BC₄²⁸⁺ as a trigonal bipyramid: a lower bound from the local energy of a combination of Slater functions

An electron moves around these fixed nuclei, with positions (x, y, z) in bohr:
  1: charge 5 at (0.378, 0, 0)
  2: charge 6 at (−0.141, 0.3, 0)
  3: charge 6 at (−0.141, −0.3, 0)
  4: charge 6 at (0.032, 0, 0.492)
  5: charge 6 at (0.032, 0, −0.492)
E is the ground-state energy. In atomic units, without the constant repulsion between the nuclei, H = −∇²/2 + V, where V is the sum over the nuclei of −(charge)/(distance from the nucleus). Write Δ for ∇².
A variational calculation with many Gaussians gives E ≈ −62.44 (computed). The task is to prove a lower bound without a basis set.

Terms that are alike share a coefficient, and are written as sums:
  Σ is over all the nuclei
  Σ_A is over nucleus 1
  Σ_B is over nuclei 2 and 3
  Σ_C is over nuclei 4 and 5
  Σ_L is over the pairs (1, 4) and (1, 5), 0.60 apart
  Σ_M is over the pair (2, 3), 0.60 apart
  Σ_N is over the pairs (2, 4), (2, 5), (3, 4) and (3, 5), 0.60 apart
  Σ_T is over the triple (1, 2, 3)
  Σ_U is over the triples (1, 2, 4), (1, 2, 5), (1, 3, 4) and (1, 3, 5)
Inside a sum, a, b and d are the electron's distances from the first, second and third nucleus. So |∇a| = 1 and Δa = 2/a, and c = ∇a·∇b is the cosine of the angle between the directions to the two nuclei. Also r² = x² + y² + z².

For a positive function P, which may have cusps but no kink across a surface, the local energy of φ = P is
  W = Hφ/φ = V − ΔP/(2P).
For any state ψ, integration by parts gives ⟨ψ|H − W|ψ⟩ = ∫|∇ψ − ψ∇φ/φ|²/2 ≥ 0, so E ≥ inf W (Barta's inequality). If P is a linear combination of fixed functions, W ≥ a given bound is one linear constraint on the coefficients for each point, so the best bound comes from linear programs, and needs no integrals. Only a few constraints are active. Adding a multiple of f to P changes W at the rate ((V − W)f − Δf/2)/P. The sum of these rates, weighted by the active constraints' Lagrange multipliers, is the rate at which the best bound starts to change, so it gives the coefficient's sign. The exception is an f that outgrows P far away, as a negative coefficient would then make P negative. Limits are for ε → 0⁺. Where W diverges, the constraint is that its leading coefficient is not negative, and the rates are those of that coefficient. The rates use the printed coefficients. Multipliers and optimized values are only computed. The multipliers add up to 1, apart from those where W diverges, and negligible ones are left out. “Proved” means that P > 0 and W ≥ the bound were verified for all configurations by interval arithmetic on boxes, with 1/r as a coordinate far away, and with each pole bounded through its coefficient. Proved bounds are rounded down, and the gaps and their percentages come from the bounds and E as printed.

Far away, W tends to −k²/2 if P falls off as exp(−kr), so the bound can only approach E if k ≤ √(−2E) ≈ 11.2. Start with equal orbitals on all the nuclei, P = Σ(exp(−9.5a)). At a nucleus, W has a pole with coefficient 9.5/P minus the charge. For one nucleus of each kind:
  nucleus 1: P ≈ 1.013, coefficient 4.378
  nucleus 2: P ≈ 1.013, coefficient 3.378
  nucleus 4: P ≈ 1.010, coefficient 3.406
No pole is negative, and E ≥ −93 is proved, which leaves a gap of 31 to the computed E. W is lowest at (0.02, 0, 0), 0.34 from nuclei 2 and 3, which is constraint (1).

Each new term comes from a scan of simple ones, with exponents and constants sized from the variational calculation. Every candidate in turn is added, with all the coefficients roughly optimized, and is set aside if that fails or makes them very large. One of the rest is picked by how close its bound comes to the computed E, with a penalty for a long formula. The other candidates shown are sampled afterwards, favouring those that gain, but leaving out any that beat it or nearly tie. Pairs of the candidates shown are tried too, though some may be skipped. A pair is kept only if it looks clearly better than those tried that include the term picked and have no tiny coefficient. The search also tries dropping a term that it added earlier. These tries are reported only when they are adopted.

Round 1. About 140 candidates are tried for a term βf, including these:
  f = exp(−9.5√(0.2 + r²)), Δf = (90.25r²/(0.2 + r²) + 9.5r²/((0.2 + r²)√(0.2 + r²)) − 28.5/√(0.2 + r²)) exp(−9.5√(0.2 + r²)).
  f = Σ_N(b² exp(−9.5a)), Δf = Σ_N((6 − 19b²/a + 90.25b² − 38bc) exp(−9.5a)). It outgrows P far away, so β ≥ 0.
  f = Σ_M(exp(−4.75a − 4.75b)), Δf = Σ_M((−9.5/a − 9.5/b + 45.125(1 + c)) exp(−4.75a − 4.75b)).
  f = Σ_L(exp(−9.5a)/(1 + b)), Δf = Σ_L((−19/(a(1 + b)) + 90.25/(1 + b) − 2/(b(1 + b)²) + 19c/(1 + b)² + 2/(1 + b)³) exp(−9.5a)).
  f = exp(−9.5√(0.05 + r²)), Δf = (90.25r²/(0.05 + r²) + 9.5r²/((0.05 + r²)√(0.05 + r²)) − 28.5/√(0.05 + r²)) exp(−9.5√(0.05 + r²)).
  f = Σ_L((a + b) exp(−4.75a − 4.75b)), Δf = Σ_L((2/a − 9.5(a + b)/a + 2/b − 9.5(a + b)/b − 19(1 + c) + 45.125(1 + c)(a + b)) exp(−4.75a − 4.75b)). It outgrows P far away, so β ≥ 0.
  f = Σ_T((a + b + d) exp(−3.2a − 3.2b − 3.2d)).
With all the coefficients optimized again:
  f | rate at (1) | best β | bound
  exp(−9.5√(0.2 + r²)) | 5.5 | 35 | −72.3
  Σ_N(b² exp(−9.5a)) | −3.3 | no gain (meaning under about 1% of what is left to gain)
  Σ_M(exp(−4.75a − 4.75b)) | 11 | 30 | −80.8
  Σ_L(exp(−9.5a)/(1 + b)) | 0.33 | no gain
  exp(−9.5√(0.05 + r²)) | 74 | 8.8 | −77.0
  Σ_L((a + b) exp(−4.75a − 4.75b)) | 5.6 | 15 | −80.9
  Σ_T((a + b + d) exp(−3.2a − 3.2b − 3.2d)) | 11 | 14 | −73.9
Keep exp(−9.5√(0.2 + r²)), so that P = Σ(exp(−9.5a)) + β exp(−9.5√(0.2 + r²)).
With β = 40, E ≥ −72.3 is proved, which leaves a gap of 9.9.
At the optimum, the active constraint is:
  (1) (0.046, 0.001, 0.326), 0.17 from nucleus 4: multiplier 1

Round 2. About 140 candidates are tried for a term γf, including these:
  f = Σ_N(exp(−9.5b)/(0.3 + a)), Δf = Σ_N((−19/(b(0.3 + a)) + 90.25/(0.3 + a) − 2/(a(0.3 + a)²) + 19c/(0.3 + a)² + 2/(0.3 + a)³) exp(−9.5b)).
  f = Σ_L(exp(−7.5a − 7.5b)), Δf = Σ_L((−15/a − 15/b + 112.5(1 + c)) exp(−7.5a − 7.5b)).
  f = Σ_M(b² exp(−9.5a) + a² exp(−9.5b)), Δf = Σ_M((6 − 19b²/a + 90.25b² − 38bc) exp(−9.5a) + (6 − 19a²/b + 90.25a² − 38ac) exp(−9.5b)). It outgrows P far away, so γ ≥ 0.
  f = Σ_B(a² exp(−9.5a)), Δf = Σ_B((6 − 57a + 90.25a²) exp(−9.5a)). It outgrows P far away, so γ ≥ 0.
  f = Σ_L((b − a) exp(−9.5b)), Δf = Σ_L((−2/a + 2/b − 38 + 19a/b − 90.25a + 90.25b + 19c) exp(−9.5b)).
With all the coefficients optimized again:
  f | rate at (1) | best γ | bound
  Σ_N(exp(−9.5b)/(0.3 + a)) | 16 | 0.13 | −71.3
  Σ_L(exp(−7.5a − 7.5b)) | 0.79 | 3.8 | −71.6
  Σ_M(b² exp(−9.5a) + a² exp(−9.5b)) | −0.39 | no gain
  Σ_B(a² exp(−9.5a)) | −0.061 | no gain
  Σ_L((b − a) exp(−9.5b)) | 5.2 | 0.98 | −69.4
Keep Σ_L((b − a) exp(−9.5b)), so that P = Σ(exp(−9.5a)) + β exp(−9.5√(0.2 + r²)) + γ Σ_L((b − a) exp(−9.5b)).
With γ = 0.9 and β = 26, E ≥ −69.5 is proved, which leaves a gap of 7.1.

Round 3. About 140 candidates are tried for a term δf, including these:
  f = Σ_M(exp(−1.9a − 7.6b) + exp(−7.6a − 1.9b)), Δf = Σ_M((−3.8/a − 15.2/b + 3.61(17 + 8c)) exp(−1.9a − 7.6b) + (−15.2/a − 3.8/b + 3.61(17 + 8c)) exp(−7.6a − 1.9b)).
  f = Σ_A(a² exp(−9.5a)), Δf = Σ_A((6 − 57a + 90.25a²) exp(−9.5a)). It outgrows P far away, so δ ≥ 0.
  f = Σ_B(exp(−9.5a)/(0.3 + a)), Δf = Σ_B((−19/(a(0.3 + a)) + 90.25/(0.3 + a) − 2/(a(0.3 + a)²) + 19/(0.3 + a)² + 2/(0.3 + a)³) exp(−9.5a)).
  f = Σ_L((a + b) exp(−4.75a − 4.75b)). It outgrows P far away, so δ ≥ 0.
  f = Σ_M(exp(−9.5a − 4.75b) + exp(−4.75a − 9.5b)), Δf = Σ_M((−19/a − 9.5/b + 22.5625(5 + 4c)) exp(−9.5a − 4.75b) + (−9.5/a − 19/b + 22.5625(5 + 4c)) exp(−4.75a − 9.5b)).
  f = Σ_C(exp(−9.5a)), Δf = Σ_C((90.25 − 19/a) exp(−9.5a)).
  f = Σ_N((a − b) exp(−9.5a)), Δf = Σ_N((2/a − 2/b − 38 + 19b/a + 90.25a − 90.25b + 19c) exp(−9.5a)).
With all the coefficients optimized again:
  f | best δ | bound
  Σ_M(exp(−1.9a − 7.6b) + exp(−7.6a − 1.9b)) | 0.027 | −69.3
  Σ_A(a² exp(−9.5a)) | no gain
  Σ_B(exp(−9.5a)/(0.3 + a)) | −0.12 | −68.6
  Σ_L((a + b) exp(−4.75a − 4.75b)) | no gain
  Σ_M(exp(−9.5a − 4.75b) + exp(−4.75a − 9.5b)) | 0.099 | −69.3
  Σ_C(exp(−9.5a)) | no gain
  Σ_N((a − b) exp(−9.5a)) | 0.44 | −68.3
Keep Σ_N((a − b) exp(−9.5a)), so that P = Σ(exp(−9.5a)) + β exp(−9.5√(0.2 + r²)) + γ Σ_L((b − a) exp(−9.5b)) + δ Σ_N((a − b) exp(−9.5a)).
With δ = 0.4, γ = 0.96 and β = 23, E ≥ −68.4 is proved, which leaves a gap of 6.0.
At the optimum, the active constraints are:
  (1) (−0.15, 0, 0.416), 0.20 from nucleus 4: multiplier 0.64
  (2) (0.28, 0, 0.22), 0.24 from nucleus 1: multiplier 0.34
  (3) (−0.09, 0, 0.55), 0.14 from nucleus 4: multiplier 0.02
  (4) (ε − 0.141, 0.3, 0), on nucleus 2: the coefficient of 1/ε in W, multiplier 0.13

Round 4. So far k = 9.5. Try other values in P = Σ(exp(−ka)) + β exp(−k√(0.2 + r²)) + γ Σ_L((b − a) exp(−kb)) + δ Σ_N((a − b) exp(−ka)), optimizing the coefficients for each:
  k = 8: −68.3
  k = 8.9: −67.4
  k = 9.5: −68.3
  k = 9.7: −68.9
  k = 10: −70.0
  k = 11: −74.6
Keep k = 8.9, so that P = Σ(exp(−8.9a)) + β exp(−8.9√(0.2 + r²)) + γ Σ_L((b − a) exp(−8.9b)) + δ Σ_N((a − b) exp(−8.9a)).
With δ = 0.39, γ = 0.9 and β = 14.6, E ≥ −67.5 is proved, which leaves a gap of 5.1.

So far, P = Σ(exp(−8.9a)) + 14.6 exp(−8.9√(0.2 + r²)) + 0.9 Σ_L((b − a) exp(−8.9b)) + 0.39 Σ_N((a − b) exp(−8.9a))
gives E ≥ −67.5. The gap is 8.1% of the binding energy, −E.

The search went further. Those steps are left out, as each gained little or was not proved, but they did lead to a better bound. The best one proved is E ≥ −66.1, which leaves a gap of 3.7, and comes from
  P = Σ(exp(−8.9a)) + 9 exp(−8.9√(0.2 + r²)) + 0.8 Σ_L((b − a) exp(−8.9b)) + 0.57 Σ_N((a − b) exp(−8.9a)) − 0.5 Σ_A(exp(−8.9a)/(1 + a)) + 1.4 Σ_U((a + b + d) exp(−3a − 3b − 3d)) + 0.2 Σ_N(exp(−8.9a)/(0.3 + b)).